Order of two Bloch levels at Γ in a tetragonal lattice with space group P4/n

A particle in the infinite continuum has H = −∇² + V, with

V = 0.2 C₁ + 0.2 C₂ − 0.05 C₃
C₁ = cos z
C₂ = sin x sin y cos z
C₃ = sin(2x − y) sin z − sin(x + 2y) sin z

The coordinates are the phases bᵢ·r of the cell's reciprocal basis, so ∇² = ∂x² + ∂y² + 0.75∂z², with energies in units of ħ²b₁²/2m. Reciprocal vectors G = (h, j, l) have integer entries, and |G|² = h² + j² + 0.75l².

At Bloch vector k = (0, 0, 0), sector A is even under (x, y, z) → (−x, −y, −z) and (−y + π, x, z). Sector B is odd under (y + π, −x, −z) and (−x, −y, −z). Bound their lowest levels, E_A and E_B, and Δ = E_B − E_A.

Bounds are rounded outwards (lower ones down, upper ones up). Percentages and bounds on Δ come from the printed numbers.

Term by term V ≥ −(0.2×1 + 0.2×1 + 0.05×2) = −0.5, and subdividing the cell proves V ≥ v = −0.413.

Sector A has symmetrized waves of kinetic energy 0, 0.75, 1.75, …, of which eight are needed.

function | kinetic energy t | mean square
f₁ = 1 | 0 | 1
f₂ = cos z | 0.75 | 1/2
f₃ = sin x sin y | 2 | 1/4
f₄ = sin x sin y cos z | 2.75 | 1/8
f₅ = cos 2z | 3 | 1/2
f₆ = sin x sin y cos 2z | 5 | 1/8
f₇ = sin(2x − y) sin z − sin(x + 2y) sin z | 5.75 | 1/2
f₈ = sin(2x − y) sin 2z − sin(x + 2y) sin 2z | 8 | 1/2

C₁f₁ = f₂
C₂f₁ = f₄
C₃f₁ = f₇
Vf₁ = 0.2 f₂ + 0.2 f₄ − 0.05 f₇
C₁f₂ = (1/2) f₁ + (1/2) f₅
C₂f₂ = (1/2) f₃ + (1/2) f₆
C₃f₂ = (1/2) f₈
Vf₂ = 0.1 f₁ + 0.1 f₃ + 0.1 f₅ + 0.1 f₆ − 0.025 f₈

So f₁ has energy θ = 0, and squared couplings (after normalization) w₂ = 0.2²/2 = 0.02, w₄ = 0.2²/8 = 0.005 and w₇ = 0.05²/2 = 0.00125. Orthogonal to f₁ and f₂, H ≥ t + v ≥ 1.75 − 0.413 = 1.337. So E = −0.0283 is a lower bound if the Schur complement of H − E on f₁ and f₂ is nonnegative. Each other function lowers that by at most the product of its couplings over t + v − E, which leaves [[a, b], [b, c]], with
a = 0.0283 − 0.005/2.3653 − 0.00125/5.3653 ≥ 0.02595
c = 0.38915 − 0.0025/1.6153 − 0.005/2.6153 − 0.00125/4.6153 − 0.0003125/7.6153 ≥ 0.38537
b = 0.1
As a > 0 and ac ≥ b², E_A ≥ −0.0283. From above, f₁ + u f₂ has energy (0.2 u + 0.375 u²)/(1 + 0.5 u²), and u = −0.26 gives E_A ≤ −0.0257.

Sector B starts at t = 0.75, 1, 1.75, …, of which ten are needed.

function | t | mean square
g₁ = sin z | 0.75 | 1/2
g₂ = sin x sin y sin z | 2.75 | 1/8
g₃ = sin 2z | 3 | 1/2
g₄ = sin(2x − y) − sin(x + 2y) | 5 | 1
g₅ = sin x sin y sin 2z | 5 | 1/8
g₆ = sin(2x − y) cos z − sin(x + 2y) cos z | 5.75 | 1/2
g₇ = sin 3z | 6.75 | 1/2
g₈ = sin(2x − y) cos 2z − sin(x + 2y) cos 2z | 8 | 1/2
g₉ = sin x sin y sin 3z | 8.75 | 1/8
g₁₀ = sin(2x − y) cos 3z − sin(x + 2y) cos 3z | 11.75 | 1/2

C₁g₁ = (1/2) g₃
C₂g₁ = (1/2) g₅
C₃g₁ = (1/2) g₄ − (1/2) g₈
Vg₁ = 0.1 g₃ − 0.025 g₄ + 0.1 g₅ + 0.025 g₈
C₁g₃ = (1/2) g₁ + (1/2) g₇
C₂g₃ = (1/2) g₂ + (1/2) g₉
C₃g₃ = (1/2) g₆ − (1/2) g₁₀
Vg₃ = 0.1 g₁ + 0.1 g₂ − 0.025 g₆ + 0.1 g₇ + 0.1 g₉ + 0.025 g₁₀

Here θ = 0.75, and w₃ = 0.1² = 0.01, w₄ = 0.025²×2 = 0.00125, w₅ = 0.1²/4 = 0.0025 and w₈ = 0.025² = 0.000625. Keeping g₁ and g₃, with E = 0.586 below 1 − 0.413:
a = 0.164 − 0.00375/4.001 − 0.000625/7.001 ≥ 0.1629
c = 2.414 − 0.0025/1.751 − 0.000625/4.751 − 0.01/5.751 − 0.0025/7.751 − 0.000625/10.751 ≥ 2.4103
b = 0.1
As a > 0 and ac ≥ b², E_B ≥ 0.586. From above, g₁ + u g₃ has energy (0.75 + 0.2 u + 3 u²)/(1 + u²), and u = −0.044 gives E_B ≤ 0.746.

So far 0.6117 ≤ Δ ≤ 0.7743, which already puts A lower. Now let P project on a sector's n functions of least kinetic energy, listed above or not. Ritz's upper bound ignores the rest. Schur's lower bound keeps the couplings to them, but lowers V to −0.413 among them. Aronszajn's lowers W = V + 0.413 ≥ 0 to WP(PWP)⁻¹PW, and also bounds the second level, which Temple's inequality needs.

sector | n | Ritz (upper) | Schur | Aronszajn | Temple | (upper − best lower)/splitting | time
A | 1 | 0.000 | −0.054 | −0.048 | −0.061 | 6.2% | 12 ms
A | 3 | −0.0257 | −0.0283 | −0.0283 | −0.0342 | 0.34% | 10 ms
A | 8 | −0.02777 | −0.02804 | −0.02804 | −0.02949 | 0.035% | 19 ms
A | 18 | −0.02801424 | −0.02801439 | −0.02801439 | −0.02801613 | 1.9×10⁻⁵% | 16 ms
B | 1 | 0.75 | 0.58 | 0.58 | no bound | 22% | 9 ms
B | 3 | 0.7500 | 0.7435 | 0.7436 | 0.6753 | 0.83% | 10 ms
B | 7 | 0.7456 | 0.7444 | 0.7444 | 0.7232 | 0.16% | 8 ms
B | 17 | 0.7445880 | 0.7445861 | 0.7445861 | 0.7445132 | 0.00025% | 10 ms

Hence 0.77260034 ≤ Δ ≤ 0.77260239, and A is lower. Among all the levels at this k (uncertified), E_A is band 1 and E_B is band 2.

First-order perturbation theory gives Δ = 0.75. Second order gives 0 − 0.02/0.75 − 0.005/2.75 − 0.00125/5.75 ≈ −0.028702 for A, which is provably too low, by about 0.089% of |Δ|. For B it gives 0.75 − 0.01/2.25 − 0.00375/4.25 − 0.000625/7.25 ≈ 0.744587, which is inside the certified interval.

Against E_B ≈ 0.7445862 (from a more precise calculation), at n = 7 the Ritz value, 0.7455619, is 0.0009757 too high and the Schur bound, 0.7444880, is 0.0000982 too low. The omitted part of the state has mean kinetic energy 5.2 and mean potential −0.01 (uncertified), where the bound assumes −0.413. Giving every omitted function the least of their kinetic energies, 5, makes the Schur bound 0.7444144, which multiplies its error by 1.7. Using the floor −0.5 instead makes the Schur bound 0.7444641, which multiplies its error by 1.2.